The first electron miniband of a CdZnSe/ZnSe superlattice with four layers in 8.3 nm

At zero in-plane momentum, an electron's envelope u(z) has H = −(d/dz) p (d/dz) + V, with p = (38.1/m) meV nm² for a relative mass m. These model layers repeat without end:

layer | material | d (nm) | V (meV) | m
1 | ZnSe | 2 | 250 | 0.16
2 | Cd0.3Zn0.7Se | 2.5 | 0 | 0.14
3 | ZnSe | 0.8 | 250 | 0.16
4 | Cd0.15Zn0.85Se | 3 | 120 | 0.15

Enclose miniband 1 for all Bloch vectors, in meV.

All bounds are rounded outwards (lower ones down, upper ones up). Widths, gaps and percentages come from the printed bounds.

A free (Neumann) cut lets u jump, so it can only lower the levels. A hard (Dirichlet) one forces u = 0, and can only raise them. Neither leaves any dependence on the Bloch vector. Cutting all four interfaces leaves boxes with levels V + p(jπ/d)², from j = 0 if free and j = 1 if hard. Here p ≈ 238.13, 272, 238.13, 254 and pπ²/d² ≈ 588, 430, 3672, 279. Rounded outwards, the free levels start 0, 120 and the hard ones 399, 430.

Cutting through the middles of layers 1 and 3 leaves two wells.

between layers | lowest free levels ≥ | lowest hard levels ≤
1 and 3 | 70.3, 328.5 | 186.4, 737.7
3 and 1 | 154.7 | 254.0

Sorted, these put miniband 1 in [70.3, 186.4] and miniband 2 above 154.7, which doesn't separate them.

Each level is certified by a count. A layer's solution with end values u and w gives ⟨H − E⟩ = a(u² + w²) − 2buw, where q = √(|E − V|/p), a = pq cot qd and b = pq/sin qd (hyperbolic if E < V). Adding these forms gives an exact Schur complement, a cyclic matrix in which neighbouring interfaces couple by −b (the last by +b if u is antiperiodic). So the levels below E number Σ ⌊qd/π⌋, over layers with E > V, plus that matrix's negative pivots (Wittrick–Williams).

By Floquet theory the bottom of miniband 1 is the first periodic level. At E = 99.4, with p and q unrounded in the later columns:

layer | E − V | q | qd | a | b
1 | −150.6 | 0.7953 | 1.591 | 205.787 | 80.541
2 | 99.4 | 0.6044 | 1.511 | 9.864 | 164.767
3 | −150.6 | 0.7953 | 0.636 | 336.773 | 278.486
4 | −20.6 | 0.2848 | 0.854 | 104.329 | 75.181

From the interface before layer 1, the diagonal is 310.116, 215.651, 346.637, 441.102 and the corner entry −75.181. These rounded entries have pivots 310, 195, 207, 0.94, of the same signs as the exact ones, so the count is 0 + 0 = 0 and the bottom is above 99.4.

The top of miniband 1 is the first antiperiodic level. At E = 109:

layer | E − V | q | qd | a | b
1 | −141 | 0.7695 | 1.539 | 200.93 | 82.44
2 | 109 | 0.6329 | 1.582 | −1.96 | 172.24
3 | −141 | 0.7695 | 0.616 | 334.34 | 279.66
4 | −11 | 0.2081 | 0.624 | 95.39 | 79.41

From the interface before layer 1, the diagonal is 296.32, 198.97, 332.38, 429.73 and the corner entry 79.41. These rounded entries have pivots 296, 176, 164, −0.70, of the same signs as the exact ones, so the count is 0 + 1 = 1 and the top is below 109.

Bisecting on the same count gives the levels for each choice of cut:

cut at | bottom ≥ | top ≤ | excess over the last row's width | time
every interface | 0 | 399 | 4113% | –
every barrier | 70.3 | 186.4 | 1126% | 0.2 s
middle of layer 1 only | 93.1 | 118.1 | 164% | 93 ms on average
middle of layer 2 only | 97.3 | 186.7 | 844% | –
middle of layer 3 only | 79.3 | 150.3 | 650% | –
middle of layer 4 only | 97.5 | 111.8 | 51% | –
no cut | 99.48 | 108.95 | – | 62 ms

The free cut in layer 3 loses about 20 at the bottom. Adding γu² just after it and subtracting γu² just before it changes nothing in the uncut crystal, but makes the bound 92.23 at γ = −54, 99.45 at γ = −110 and −13.65 at γ = −220 meV nm. These γ are chosen from the uncut crystal's edge state, as about half, once and twice its p(du/dz)/u ≈ −108 there.

With no cut, the bottom is also at most 99.49 and the top at least 108.94, so the width lies in [9.45, 9.47]. Miniband 2 starts in [190.08, 190.09], so the gap above lies in [81.13, 81.15].